Rydberg blockade on an 18-site patch of the kagome lattice, at detuning Δ = 1

18 atoms sit on a triangular grid of spacing 1 (dots are empty):
 .   1   .   .   .
   .   2   .   3
 4   5   6   7   8
   9   .  10   .
11  12  13  14  15
   .  16   .  17
 .  18   .   .   .
A radius of 1.9 blockades 45 pairs. No such pair may be doubly excited. In units of half the Rabi frequency, H = −Σ σˣᵢ − Δk on the allowed configurations, where k counts excited atoms and Δ = 1. Bound the lowest energy E₀.

Bounds, including those on Hψ/ψ, ⟨k⟩ and the cliques' levels, are rounded outwards (lower ones down, upper ones up). Widths come from the printed bounds.

Keeping the blockade only inside the cliques {1,2,5}, {3,7,8}, {4,9,11}, {6,10,13}, {12,16,18}, {14,15,17} enlarges the space, which can only lower the energy. Each clique is then a superatom whose drive grows as √size, with lowest level −(1 + √(1 + 4×3))/2 > −2.303, so E₀ ≥ −6×2.303 = −13.818.

Off-diagonal elements are ≤ 0, so E₀ ≥ min Hψ/ψ for any ψ > 0 (Barta). The N(k) configurations with k excitations leave at most F(k) atoms free to be excited. Take ψ = 0.77ᵏ. Then Hψ/ψ (last column) is lowest for an excited set that leaves the most free:
k | N | such a set | its free atoms | F | −k/0.77 − k − 0.77F ≥
0 | 1 | {} | {1…18} | 18 | −13.86
1 | 18 | {1} | {3,4,6…18} | 15 | −13.85
2 | 108 | {1,4} | {3,6,7,8,10,12…18} | 12 | −13.84
3 | 276 | {1,4,18} | {3,6,7,8,10,13,14,15,17} | 9 | −13.83
4 | 315 | {1,3,4,18} | {10,13,14,15,17} | 5 | −13.05
5 | 150 | {1,3,10,17,18} | {4,9,11} | 3 | −13.81
6 | 22 | {1,3,4,10,16,17} | {} | 0 | −13.8
So this ψ gives E₀ ≥ −13.86. From above, ψ = 0.85ᵏ weights the rows by N×0.7225ᵏ ≈ 1, 13.0, 56.4, 104, 85.8, 29.5, 3.13. The unrounded weights give ⟨k⟩ ≥ 3.235, so E₀ ≤ −(1 + 2/0.85)⟨k⟩ ≤ −10.84.

Now let ψ be any function of k. Barta gives E₀ ≥ −13.57 if every ratio r(k) = ψ(k+1)/ψ(k) has F(k)r(k) ≤ 13.57 − k − k/r(k−1). Rounding each down:
  r(0) = 13.57/18 → 0.753
  r(1) = (13.57 − 1 − 1/0.753)/15 → 0.749
  r(2) = (13.57 − 2 − 2/0.749)/12 → 0.741
  r(3) = (13.57 − 3 − 3/0.741)/9 → 0.724
  r(4) = (13.57 − 4 − 4/0.724)/5 → 0.809
  r(5) = (13.57 − 5 − 5/0.809)/3 → 0.796
and finally 13.57 − 6 − 6/0.796 ≈ 0.032 ≥ 0. This is a tridiagonal eigenproblem with squared off-diagonals (k+1)F(k) = 18, 30, 36, 36, 25, 18. Rayleigh's upper bound replaces F(k) by its mean (k+1)N(k+1)/N(k), giving 18, 2²×108/18 ≈ 24.0, 3²×276/108 ≈ 23.0, 4²×315/276 ≈ 18.3, 5²×150/315 ≈ 11.9, 6²×22/150 ≈ 5.28.

Barta's and Rayleigh's bounds, each optimized separately, with parameters counted after symmetry and widths relative to the 5.421 that driving provably gains below −6:
  ψ(k), from the two tridiagonal eigenvalues (6 parameters): [−13.5650, −10.9177], 49%
  a factor per excited atom (10 parameters): [−13.8167, −11.2645], 47%
  × a function of k (15 parameters): [−12.9376, −11.2868], 30%
  × a factor per free atom (24 parameters, 0.2 s): [−11.8705, −11.4002], 8.7%
  × pair factors at distance 2 in the blockade graph (57 parameters, 0.5 s): [−11.6267, −11.4140], 3.9%
  eigenvector (all 890 configurations): [−11.4211, −11.4210]

Eigenvectors also give E₀ ≥ −10.5714 at Δ = 0.75 and −12.3498 at 1.25. By concavity in Δ, the ground state's ⟨k⟩ lies between 4(11.421 − 10.5714) = 3.3984 and 4(12.3498 − 11.421) = 3.7152.